The order of the low levels of HeH₃³⁺ (line with spacings R, 2R/3 and R, R = 1.5 bohr)

Two electrons move in the continuum around fixed nuclei: He, H(1), H(2) and H(3) lie on a line in that order, with spacings R, 2R/3 and R, where R = 1.5. In atomic units Ĥ = h₁ + h₂ + 1/r₁₂, with h = −∇²/2 − 2/r_He − 1/r_H(1) − 1/r_H(2) − 1/r_H(3). Energies omit the nuclear repulsion, 1/1 + 1/1.5 + 2/1.5 + 1/2.5 + 2/2.5 + 2/4 = 4.7. The point group is C∞v, of whose rotations about the z axis only multiples of 45° are used to sort the states. Levels are numbered 1¹Σ⁺, 2¹Σ⁺, … in each sector. How much of their order can be proved?

Bounds are rounded outwards (lower ones down, upper ones up). Gaps come from the printed numbers.

The states of h below −0.661 are counted by the eigenvalues above 1 of its Birman–Schwinger kernel. Expanding that in 2024 Sturmians, with a bound on the rest, shows that eigenvalue number 26 is at most 0.977, so there are only 25: 9×σ + 5×π + 2×δ + φ. Gaussian orbitals |i⟩ approximate those, and δ + 4×σ + 3×π more allow for correlation. Bounds on their residuals prove h ≥ Σ eᵢ|i⟩⟨i| − 0.661(1 − P), where P projects on all 37. These are the main ones used below, with their radius about the centre of charge, their mean inverse distance from each kind of centre (which shows where they sit) and their e:

orbital | √⟨r²⟩ | ⟨1/r_He⟩ | ⟨1/r_H(1)⟩ | ⟨1/r_H(2)⟩ | ⟨1/r_H(3)⟩ | e
1σ | 1.55 | 1.71 | 0.90 | 0.54 | 0.29 | −3.431
2σ | 1.42 | 0.81 | 1.06 | 1.18 | 0.53 | −2.798
3σ | 2.17 | 0.51 | 0.74 | 0.73 | 0.96 | −1.973
1π | 2.01 | 0.55 | 0.63 | 0.53 | 0.34 | −1.707
4σ | 2.8 | 0.52 | 0.47 | 0.44 | 0.28 | −1.374
5σ | 2.8 | 0.51 | 0.54 | 0.65 | 0.57 | −1.320
2π | 2.6 | 0.46 | 0.45 | 0.48 | 0.41 | −1.278

Without repulsion a configuration has its bare energy, the sum of its e. A state with an electron outside P is only known to lie above −3.431 − 0.661 = −4.092, a ceiling on every bound from these orbitals. Bazley's projection restores part of the repulsion: by Cauchy–Schwarz, 1/r₁₂ is at least the operator that is (Q r₁₂ Q)⁻¹ on a set Q of configurations and 0 elsewhere, so that replacement lowers every level. Here Q holds all 1369 products, and the true Ĥ in the same space gives upper bounds (35 s). Each gap is relative to the level's distance below the one-electron ion at −3.429.

level | leading configuration (uncertified) | its bare energy | lower | upper | gap
1¹Σ⁺ | (1σ)² 78% | −3.431 − 3.431 = −6.862 | −6.029 | −5.993 | 1.4%
1³Σ⁺ | 1σ 2σ 98% | −3.431 − 2.798 = −6.229 | −5.761 | −5.750 | 0.47%
2¹Σ⁺ | 1σ 2σ 65% | −3.431 − 2.798 = −6.229 | −5.479 | −5.422 | 2.9%
2³Σ⁺ | 1σ 3σ 94% | −3.431 − 1.973 = −5.404 | −5.009 | −4.998 | 0.70%
3¹Σ⁺ | 1σ 3σ 61% | −3.431 − 1.973 = −5.404 | −4.917 | −4.872 | 3.1%
4¹Σ⁺ | (2σ)² 76% | −2.798 − 2.798 = −5.596 | −4.879 | −4.837 | 3.0%
1³Π | 1σ 1π 93% | −3.431 − 1.707 = −5.138 | −4.673 | −4.665 | 0.65%
1¹Π | 1σ 1π 86% | −3.431 − 1.707 = −5.138 | −4.634 | −4.621 | 1.1%
3³Σ⁺ | 1σ 4σ 92% | −3.431 − 1.374 = −4.805 | −4.418 | −4.410 | 0.82%
5¹Σ⁺ | 1σ 4σ 80% | −3.431 − 1.374 = −4.805 | −4.391 | −4.374 | 1.8%
4³Σ⁺ | 1σ 5σ 86% | −3.431 − 1.320 = −4.751 | −4.345 | −4.327 | 2.0%
2³Π | 1σ 2π 86% | −3.431 − 1.278 = −4.709 | −4.323 | −4.312 | 1.2%
5³Σ⁺ | 2σ 3σ 94% | −2.798 − 1.973 = −4.771 | −4.317 | −4.303 | 1.6%

The same calculation puts every other level at −4.300 or above, so exactly 5·1 + 1·2 + 5·3 + 2·6 = 34 states lie lower, counting each level's spin and spatial degeneracy. The proved order is 1¹Σ⁺ < 1³Σ⁺ < 2¹Σ⁺ < 2³Σ⁺ < {3¹Σ⁺, 4¹Σ⁺} < 1³Π < 1¹Π < 3³Σ⁺ < 5¹Σ⁺ < 4³Σ⁺ < {2³Π, 5³Σ⁺}, with overlapping enclosures in braces. Repulsion puts 2³Σ⁺ below 4¹Σ⁺, although 1σ 3σ starts 0.192 above (2σ)².

Separate Temple–Lehmann bounds with correlated Gaussians narrow 1¹Σ⁺ to [−5.996961, −5.996830], 1³Σ⁺ to [−5.7511422, −5.7510771], 2¹Σ⁺ to [−5.4293, −5.4282], 3¹Σ⁺ to [−4.8827, −4.8790], 4¹Σ⁺ to [−4.8463, −4.8423] and 1³Π to [−4.667070, −4.666371]. That sharpens the order to 1¹Σ⁺ < 1³Σ⁺ < 2¹Σ⁺ < 2³Σ⁺ < 3¹Σ⁺ < 4¹Σ⁺ < 1³Π < 1¹Π < 3³Σ⁺ < 5¹Σ⁺ < 4³Σ⁺ < {2³Π, 5³Σ⁺}.

Where one configuration makes up at least half of both a triplet and a singlet of the same symmetry, the best of these enclosures test Hund's rule. The means are those of the pure configuration in each spin:

configuration | levels | ⟨r₁₂⟩ | ⟨1/r₁₂⟩ | singlet − triplet | lower level
1σ 2σ | 1³Σ⁺, 2¹Σ⁺ | 2.30, 1.73 | 0.496, 0.862 | [0.3217771, 0.3229422] | triplet
1σ 3σ | 2³Σ⁺, 3¹Σ⁺ | 2.92, 2.82 | 0.425, 0.553 | [0.1153, 0.1300] | triplet
1σ 1π | 1³Π, 1¹Π | 2.30, 2.11 | 0.511, 0.610 | [0.032371, 0.046070] | triplet
1σ 4σ | 3³Σ⁺, 5¹Σ⁺ | 2.74, 2.70 | 0.423, 0.488 | [0.019, 0.044] | triplet